Ground-state bootstrap of a loop of five Josephson junctions

Superconducting islands 1, 2, 3 and 4 and the ground, 0, are joined by the junctions 1–0, 1–2 (area 2), 2–3, 3–4 (flux phase π) and 4–0. A junction of the default area, 1, has capacitance C and Josephson energy 0.5, in units of e²/2C. H = 4nᵀc⁻¹n + V, where c is the capacitance matrix in units of C, nⱼ = −i ∂/∂φⱼ counts Cooper pairs, with no cut-off, and
  V = −0.5 cos φ₁ − 0.5 cos φ₄ − cos(φ₁ − φ₂) − 0.5 cos(φ₂ − φ₃) + 0.5 cos(φ₃ − φ₄).
Bound the ground energy E₀ on both sides.

Bounds, including derived ones, are rounded outwards (lower ones down, upper ones up). Gaps and growth factors come from the printed numbers.

Here c = [3, −2, 0, 0; −2, 3, −1, 0; 0, −1, 2, −1; 0, 0, −1, 2], so the charging energy is (28n₁² + 48n₁n₂ + 32n₁n₃ + 16n₁n₄ + 36n₂² + 48n₂n₃ + 24n₂n₄ + 40n₃² + 40n₃n₄ + 28n₄²)/9. The ground state is invariant under (φ₁, φ₂, φ₃, φ₄) → (−φ₁, −φ₂, −φ₃, −φ₄). For an angle θ, write i[H, θ] = 2κm with [θ, m] = i, and V′ = i[m, V]. The stationarity of m sin tθ is the recursion 2κt⟨m cos tθ m⟩ = ⟨V′ sin tθ⟩ − ½κt³⟨cos tθ⟩. For instance, at t = 1:
  θ = φ₁: κ = 28/9, m = (7n₁ + 6n₂ + 4n₃ + 2n₄)/7, V′ = (7 sin φ₁ + 2 sin φ₄ + 2 sin(φ₁ − φ₂) + 2 sin(φ₂ − φ₃) − 2 sin(φ₃ − φ₄))/14
    ⟨m cos θ m⟩ = (63 − 392⟨cos φ₁⟩ + 18⟨cos φ₂⟩ − 63⟨cos 2φ₁⟩ − 18⟨cos(φ₁ + φ₄)⟩ + 18⟨cos(φ₁ − φ₄)⟩ − 18⟨cos(2φ₁ − φ₂)⟩ − 18⟨cos(φ₁ + φ₂ − φ₃)⟩ + 18⟨cos(φ₁ + φ₃ − φ₄)⟩ − 18⟨cos(φ₁ − φ₃ + φ₄)⟩ + 18⟨cos(φ₁ − φ₂ + φ₃)⟩)/1568
  θ = φ₁ − φ₂: κ = 16/9, m = 0.25n₁ − 0.75n₂ − 0.5n₃ − 0.25n₄, V′ = 0.125 sin φ₁ − 0.125 sin φ₄ + sin(φ₁ − φ₂) − 0.125 sin(φ₂ − φ₃) + 0.125 sin(φ₃ − φ₄)
    ⟨m cos θ m⟩ = (72 + 9⟨cos φ₂⟩ + 9⟨cos(φ₁ − φ₃)⟩ − 128⟨cos(φ₁ − φ₂)⟩ − 9⟨cos(2φ₁ − φ₂)⟩ + 9⟨cos(φ₁ − φ₂ + φ₄)⟩ − 9⟨cos(φ₁ − φ₂ − φ₄)⟩ − 72⟨cos(2φ₁ − 2φ₂)⟩ − 9⟨cos(φ₁ − φ₂ + φ₃ − φ₄)⟩ + 9⟨cos(φ₁ − φ₂ − φ₃ + φ₄)⟩ − 9⟨cos(φ₁ − 2φ₂ + φ₃)⟩)/512

For a real periodic F, H is the local energy ε = (H exp F)/exp F plus a positive form in the operators ∂ⱼ − ∂ⱼF. Take
  F = 0.14 cos φ₁ + 0.14 cos φ₄ + 0.37 cos(φ₁ − φ₂) + 0.14 cos(φ₂ − φ₃) − 0.14 cos(φ₃ − φ₄)
  ∂₁F = −0.14 sin φ₁ − 0.37 sin(φ₁ − φ₂)
  ∂₂F = 0.37 sin(φ₁ − φ₂) − 0.14 sin(φ₂ − φ₃)
  ∂₃F = 0.14 sin(φ₂ − φ₃) + 0.14 sin(φ₃ − φ₄)
  ∂₄F = −0.14 sin φ₄ − 0.14 sin(φ₃ − φ₄)
  ε = (−2741 − 725 cos φ₁ − 259 cos φ₂ + 196 cos φ₃ − 725 cos φ₄ + 343 cos 2φ₁ + 196 cos(φ₁ + φ₄) − 196 cos(φ₁ − φ₄) − 259 cos(φ₁ − φ₃) − 3850 cos(φ₁ − φ₂) + 196 cos(φ₂ − φ₄) − 725 cos(φ₂ − φ₃) + 725 cos(φ₃ − φ₄) + 343 cos 2φ₄ + 259 cos(2φ₁ − φ₂) + 196 cos(φ₁ + φ₂ − φ₃) − 196 cos(φ₁ + φ₃ − φ₄) + 196 cos(φ₁ − φ₃ + φ₄) − 196 cos(φ₁ − φ₂ + φ₃) − 259 cos(φ₁ − φ₂ + φ₄) + 259 cos(φ₁ − φ₂ − φ₄) − 196 cos(φ₂ − φ₃ + φ₄) + 196 cos(φ₂ − φ₃ − φ₄) − 196 cos(φ₃ − 2φ₄) + 1369 cos(2φ₁ − 2φ₂) + 259 cos(φ₁ − φ₂ + φ₃ − φ₄) − 259 cos(φ₁ − φ₂ − φ₃ + φ₄) + 259 cos(φ₁ − 2φ₂ + φ₃) + 343 cos(2φ₂ − 2φ₃) − 196 cos(φ₂ − 2φ₃ + φ₄) + 343 cos(2φ₃ − 2φ₄))/11250
A sum of squares proves ε ≥ −0.67, so E₀ ≥ −0.67.

At level L, an operator O combines products of up to L of V's exponentials, and of up to L − 1 with one nⱼ. Every state has ⟨O†O⟩ ≥ 0, and the ground state is stationary and has ⟨O†[H, O]⟩ ≥ 0 too. The least and greatest ⟨H⟩ that they allow bound E₀, by exactly checked semidefinite duals. The gap is from the lower bound to the best trial energy, relative to the energy gained from V, −E₀ ≈ 0.409.

L | operators | lower, from ⟨O†O⟩ alone | lower | upper | gap | seconds
1 | 15 | −0.738 | −0.520 | none | 0.27 | 0.1
2 | 105 | −0.4181 | −0.40928 | 1.848 | 0.0017 | 170

Trial states give E₀ ≤ −0.083 (a product state) and E₀ ≤ −0.40860 (all |nⱼ| ≤ 6). The bootstrap's upper bound can't pass about 0.53, the ground energy with n shifted by (0, 0, 0.5, 0), whose commutators are the same. With constraints left out at level 2:

restriction | lower | distance from the best trial energy grows by
no product of two exponentials | −0.437 | ×42
no new operator uses φ₁ | −0.4136 | ×7.4
no new operator uses φ₁ − φ₂ | −0.453 | ×65

The constraints bound other means too. The last two columns are uncertified.

mean of | certified at level 2, with ⟨H⟩ ≤ the trial energy | an optimum of ⟨O†O⟩ ≥ 0 at level 1 | product state
cos φ₁ | [0.1513, 0.1603] | 0.34 | 0.17
cos(φ₁ − φ₂) | [0.445, 0.468] | 0.55 | 0.0069

With a flux phase of 0 on junction 3–4 instead, level 2 and a trial state put E₀ in [−0.41460, −0.41369], lower by at least 0.00441. Second-order perturbation theory gives −0.4420, which is provably too low.